Is there a gap in a qubit chain with the moves 0001 ↔ 0010 ↔ 0100 and 0110 ↔ 1001?

Each site of an infinite chain has the states |0⟩, |1⟩, and H = Σhᵢ, where hᵢ acts on 4 consecutive sites as 3P₁ + 3P₂ + P₃, with orthogonal projectors on
P₁: |0001⟩ − 2|0010⟩ + 2|0100⟩
P₂: |0110⟩ − 2|1001⟩
P₃: the span of |0011⟩, |1011⟩, |1100⟩
Bound Δ, the infimum of the positive spectrum over all finite defects and domain walls between zero-energy states.

All bounds are rounded outwards (lower ones down, upper ones up). The percentage width comes from the printed bounds, as does the percentage after “at least”, which is rounded down.

The moves conserve the count N(1). Up to period 3, the repeating patterns on which no term acts are 0, 1 and 01.

Upper bounds. H maps a finite defect in such patterns only to other shapes and positions of it, and any positive level among these is at least Δ (z is the Bloch phase per step, tried at ±1). A search of hundreds of defects for low levels gave these examples:
- …111 00 111… and …111 0110 111… form a closed class, which stays in place. On it 5H = [[22,−6], [−6,13]]. Here the lowest level is 2.
- …111 000… cannot move. On it H = 1.
- …000 1 000… only hops, in steps of 1. On it 3H = 9 − 6z − 6z⁻¹ + 2z² + 2z⁻². At z = 1 this is 1/3.

On 5 sites, h₁+h₂ splits the strings on which it acts into connected classes:
00001 00010 00100 01000: [[1,−2,2,0], [−2,5,−6,2], [2,−6,8,−4], [0,2,−4,4]]/3, eigenvalues 0 (×2), 1, 5
00011 00101 00110 01001: [[20,−10,0,10], [−10,20,0,−20], [0,0,24,−18], [10,−20,−18,56]]/15, characteristic polynomial 15x⁴ − 120x³ + 268x² − 208x + 48, eigenvalues 0.408, 0.891, 1.79, 4.91
00111 (and 5 more with this spectrum): 1
01100 10001 10010 10100: [[24,0,−18,0], [0,5,−10,10], [−18,−10,56,−20], [0,10,−20,20]]/15, characteristic polynomial x(5x³ − 35x² + 56x − 20), eigenvalues 0, 0.505, 1.63, 4.87
01101 10011: [[3,−6], [−6,17]]/5, characteristic polynomial 5x² − 20x + 3, eigenvalues (10 − √85)/5, (10 + √85)/5
10110 11001: [[8,−6], [−6,17]]/5, eigenvalues 1, 4

On 7 sites, h₁+h₂+h₃+h₄ has these lowest classes:
0000001 0000010 0000100 0001000 0010000 0100000: [[1,−2,2,0,0,0], [−2,5,−6,2,0,0], [2,−6,9,−6,2,0], [0,2,−6,9,−6,2], [0,0,2,−6,8,−4], [0,0,0,2,−4,4]]/3, characteristic polynomial x²(3x − 1)(3x − 11)(9x² − 72x + 71), eigenvalues 0 (×2), 1/3, (12 − √73)/3, 11/3, (12 + √73)/3
the 14 strings connected to 0000011: eigenvalues 0.332, 0.412, 0.534, 0.850, …
the 13 strings connected to 0101100: eigenvalues 0.447, 0.516, 0.866, 0.990, …
0101101 0110011 0110101 1000111 1001011 1001101 1010011: [[24,−18,0,0,0,0,0], [−18,75,0,0,−18,0,0], [0,0,9,0,0,−18,0], [0,0,0,20,−10,0,10], [0,−18,0,−10,71,0,−20], [0,0,−18,0,0,60,−18], [0,0,0,10,−20,−18,71]]/15, eigenvalues 0.183, 1.10, 1.21, 2.79, …
0110000 1000001 1000010 1000100 1001000 1010000: [[24,0,0,0,−18,0], [0,5,−10,10,0,0], [0,−10,25,−30,10,0], [0,10,−30,45,−30,10], [−18,0,10,−30,76,−20], [0,0,0,10,−20,20]]/15, characteristic polynomial x(45x⁵ − 585x⁴ + 2275x³ − 3187x² + 1504x − 148), eigenvalues 0, 0.132, 0.674, 1.51, 3.34, …

Lower bounds. Let εₘ be the least nonzero level of m consecutive terms with open ends. Terms more than 3 apart commute, so their products are ≥ 0, and ‖h‖ ≤ 3. Squaring the block and adding its translates, as Knabe did, then gives Δ ≥ (mεₘ − 3² × 3)/(m − 3), which no length below makes positive. More flexibly, a semidefinite program makes Σᵢⱼhᵢhⱼ/(m − |i − j|) − γΣhᵢ/m + Y⊗1 − 1⊗Y ≥ 0 on the block, where Y acts on the excited states of m − 1 terms, within each class of strings that they connect. Over all translates Y cancels and only distant products are missing, so H² ≥ γH and Δ ≥ γ.
m | largest matrix | εₘ ≥ | in the class of | unknowns in Y | γ | seconds
4 | 14 | 0.1319 | 0110000 | 130 | 0.164 | 0.2
5 | 28 | 0.0224 | 01100000 | 445 | 0.166 | 0.5
6 | 48 | 0.0138 | 011000000 | 1500 | 0.166 | 2
7 | 90 | 0.0121 | 0110000000 | 5071 | 0.166 | 28
8 | 165 | 0.00503 | 01100000000 | – | not run | 0.1
9 | 297 | 0.00120 | 011000000000 | – | not run | 0.3

What mattered at m = 6. Each version of that inequality is limited by a worst block state (uncertified), whose products at distance 0, 1, … add up to about the best γ, in units of its energy. With Y = 0 it has 28, 7, 40, 24, 1, <1% of its energy on successive terms, whereas Y forces equal shares.
version | % of its energy in the leading parts of h | products by distance | γ
Y = 0 | P₁: 65, P₂: 28, P₃: 7 | 2.855, −1.912, −1.754, ≈0, ≈0, ≈0 | none
no products beyond distance 3 | P₁: 100 | 3.000, −3.000, 0.167, ≈0 | 0.166
full | P₁: 100 | 3.000, −3.000, 0.167, ≈0, ≈0, ≈0 | 0.166

So 0.166 ≤ Δ ≤ 1/3, a width of 50% of the upper bound. The level ε₉ ≤ 0.00121, with 17, 10, 31, 31, 8, ≈0, 2, 1, <1% of its energy on successive terms, lies at least 99% below Δ: the ends put it inside the bulk gap.